Choosing moments to bound the energy of the anion of azulene in the Hubbard model

The neutral parent is C₁₀H₈, with the SMILES C1=CC=C2C=CC=C2C=C1. Its 10 carbons, numbered in that order, have one π orbital each, and the 11 bonds are 1–2–…–10, 1–10 and 4–8. The Hamiltonian is H = −t Σ hᵢⱼ + U Σ nᵢ↑nᵢ↓, where hᵢⱼ = Σσ (c†ᵢσ cⱼσ + h.c.) hops along a bond. Here t = 1 and U = 6, so energies are in units of t.

E₀ is the lowest energy of this finite lattice model with 11 π electrons. Which of 10 families of constraints raise a lower bound on it most?

Bounds are rounded outwards (lower ones down, upper ones up), and in the table of candidates, shares between 1.5% and 2% are rounded down. Unless stated otherwise, gaps and percentages come from the printed numbers.

The Hückel levels are −2.310, −1.652, −1.356, −0.887, −0.477, 0.400, 0.738, 1.579, 1.869 and 2.095, so 11 free electrons leave an open shell, with one in the orbital at 0.400, at a total of −12.96. With the interaction, the best determinant found gives E₀ ≤ 1.469, and a Lanczos vector of spin 1/2 over 52,920 determinants gives E₀ ≤ −0.132. Their difference, 1.601, serves as the correlation energy.

A ground state chosen with total Sᶻ = ½ makes the matrix ⟨A†B⟩ positive semidefinite for A, B in any list of operators, and has ⟨A†(Σnᵢ − 11)⟩ = ⟨A†(Sᶻ − ½)⟩ = 0, so the least ⟨H⟩ under these conditions is a lower bound. The first list has 1, cᵢσ, nᵢ, nᵢ↑nᵢ↓, cᵢ↑cᵢ↓, the spins Sᵢ and their adjoints. Averaging over the symmetry (2↔10, 3↔9, 4↔8, 5↔7) leaves 331 unknown moments, and the bound is −6.964. No state has the optimal moments found. They make atom 2 empty, single and double with probabilities p₀ = 0.000, p₁ = 1.000 and p₂ = 0.000, for which Cauchy–Schwarz limits √(⟨h₁₂⟩² + ⟨h₂₃⟩²) to √(8p₁)(√p₀ + √p₂) = 0.00, yet they have √(1.173² + 1.424²) = 1.84.

At atom 4 the equations of motion are
  [c₄↑, H] = −c₃↑ − c₅↑ − c₈↑ + 6n₄↓c₄↑,
  [n₄↓c₄↑, H] = 6n₄↓c₄↑ − (n₄↓c₃↑ − S⁻₄c₃↓ + c†₃↓c₄↑c₄↓) − (n₄↓c₅↑ − S⁻₄c₅↓ + c†₅↓c₄↑c₄↓) − (n₄↓c₈↑ − S⁻₄c₈↓ + c†₈↓c₄↑c₄↓).
They suggest some of these 10 candidates, each taken together with adjoints, spin-rotated images and i ↔ j:
- Hubbard operators: nᵢ↓cᵢ↑ on the 10 atoms
- bond hops: c†ᵢσ cⱼσ′ on the 11 bonds
- spin-dressed electrons: Sᶻᵢcⱼ↑ + S⁻ᵢcⱼ↓ on the 11 bonds
- charge-dressed electrons: nᵢcⱼ↑ on the 11 bonds
- spin twists: Sᵢ×Sⱼ on the 11 bonds
- distant pair dressings: c†ₖ↓cᵢ↑cᵢ↓ on the 14 pairs i, k two bonds apart
- distant pairs: cᵢσ cₖσ′ on the 14 pairs i, k two bonds apart
- two-site density matrices: ρ ⪰ 0 on the 11 bonds
- three-site density matrices: ρ ⪰ 0 on the 14 connected triples
- stationarity conditions: ⟨[H, A†B]⟩ = 0, true of any eigenstate, for A and B of the form cᵢ↑ or nᵢ↓cᵢ↑

Each round tries every candidate left. The table gives the share of the remaining gap that it closes, and the best is kept. A row ends when its family is kept. We stop after four rounds. Figures for sets whose bounds aren't printed use unrounded values.

candidate | round 1 | round 2 | round 3 | round 4
Hubbard operators | 79%
bond hops | 71% | 0% | 3% | 0.2%
spin-dressed electrons | <0.1% | 50%
charge-dressed electrons | 48% | 15% | 11% | 7%
spin twists | 0% | 0% | 3% | 0%
distant pair dressings | 1.5% | 4% | 5% | 4%
distant pairs | <0.1% | 0% | 3% | 0%
two-site density matrices | 44% | 14% | 0.4% | 0%
three-site density matrices | 78% | 48% | 33%
stationarity conditions | 0% | 0.3% | 0.5% | 4%

round | added | moments | largest block | seconds for the kept set | E₀ ≥ | gap/correlation energy
1 | Hubbard operators | 473 | 17 | 0.3 | −1.542 | 88%
2 | spin-dressed electrons | 1063 | 23 | 2.9 | −0.844 | 44%
3 | three-site density matrices | 2065 | 23 | 18 | −0.608 | 30%
4 | charge-dressed electrons | 2803 | 34 | 33 | −0.576 | 28%

The spin-dressed electrons work together with the Hubbard operators: they raise the bound by under 0.001 in round 1, but by 0.698 in round 2. Once the Hubbard operators are in, the gain from three-site density matrices falls from 5.326 to 0.672. Leaving one family out of the final set multiplies its gap by 1.79 (Hubbard operators), 1.51 (spin-dressed electrons), 1.43 (three-site density matrices) and 1.07 (charge-dressed electrons).

Here are some uncertified moments of the optima found, beside the symmetry-averaged trial state's. Spin correlations are left out where the energy needn't fix them yet.

moment | round 1 | round 2 | round 4 | trial state
⟨n₁⟩ | 1.111 | 1.077 | 1.065 | 1.036
⟨n₂⟩ | 1.098 | 1.079 | 1.069 | 1.039
⟨n₃⟩ | 1.075 | 1.085 | 1.086 | 1.063
⟨n₄⟩ | 1.119 | 1.132 | 1.148 | 1.178
⟨n₅⟩ | 1.097 | 1.111 | 1.115 | 1.136
⟨n₁↑n₁↓⟩ | 0.147 | 0.122 | 0.117 | 0.085
⟨n₂↑n₂↓⟩ | 0.138 | 0.125 | 0.121 | 0.095
⟨n₃↑n₃↓⟩ | 0.114 | 0.128 | 0.132 | 0.111
⟨n₄↑n₄↓⟩ | 0.166 | 0.184 | 0.205 | 0.234
⟨n₅↑n₅↓⟩ | 0.133 | 0.154 | 0.162 | 0.184
⟨h₁₂⟩ | 0.941 | 0.879 | 0.864 | 0.735
⟨h₂₃⟩ | 0.943 | 0.902 | 0.904 | 0.935
⟨h₃₄⟩ | 0.843 | 0.801 | 0.802 | 0.619
⟨h₄₅⟩ | 0.876 | 0.887 | 0.917 | 0.941
⟨h₄₈⟩ | 0.791 | 0.748 | 0.794 | 0.851
⟨S₁·S₂⟩ | – | −0.372 | −0.327 | −0.299
⟨S₂·S₃⟩ | – | −0.379 | −0.349 | −0.433
⟨S₃·S₄⟩ | – | −0.267 | −0.221 | −0.108
⟨S₄·S₅⟩ | – | −0.301 | −0.271 | −0.263

The mean occupations per one-electron orbital, each rounded on its own, are:

level | round 1 | round 2 | round 4 | trial state
−2.310 | 1.999 | 1.861 | 1.834 | 1.802
−1.652 | 1.915 | 1.790 | 1.759 | 1.691
−1.356 | 1.728 | 1.761 | 1.760 | 1.682
−0.887 | 1.606 | 1.707 | 1.755 | 1.766
−0.477 | 1.409 | 1.560 | 1.638 | 1.664
0.400 | 0.881 | 0.876 | 0.882 | 1.035
0.738 | 0.668 | 0.607 | 0.561 | 0.475
1.579 | 0.321 | 0.313 | 0.302 | 0.316
1.869 | 0.256 | 0.276 | 0.269 | 0.305
2.095 | 0.219 | 0.248 | 0.240 | 0.264

With the multipliers checked in interval arithmetic, the families kept give −0.576 ≤ E₀ ≤ −0.132. For other values of U, here is the bracket with the first list and Hubbard operators, and the share of it that one more family closes.

U | 1 | 2 | 4 | 8 | 16
E₀ ≤ | −10.134 | −7.619 | −3.451 | 2.695 | 12.132
E₀ ≥ | −10.310 | −8.127 | −4.536 | 1.118 | 10.376
bond hops | 0% | 0.2% | 0.2% | 0% | 0%
spin-dressed electrons | 52% | 53% | 50% | 50% | 52%
charge-dressed electrons | 21% | 17% | 15% | 17% | 31%
spin twists | 0% | 0% | 0% | 0% | 0%
distant pair dressings | 14% | 8% | 5% | 3% | 3%
distant pairs | 0% | 0% | 0% | 0% | 0%
two-site density matrices | 1% | 1% | 5% | 24% | 52%
three-site density matrices | 15% | 24% | 38% | 56% | 75%
stationarity conditions | 0.3% | 0.2% | 0.3% | 0.4% | 0.3%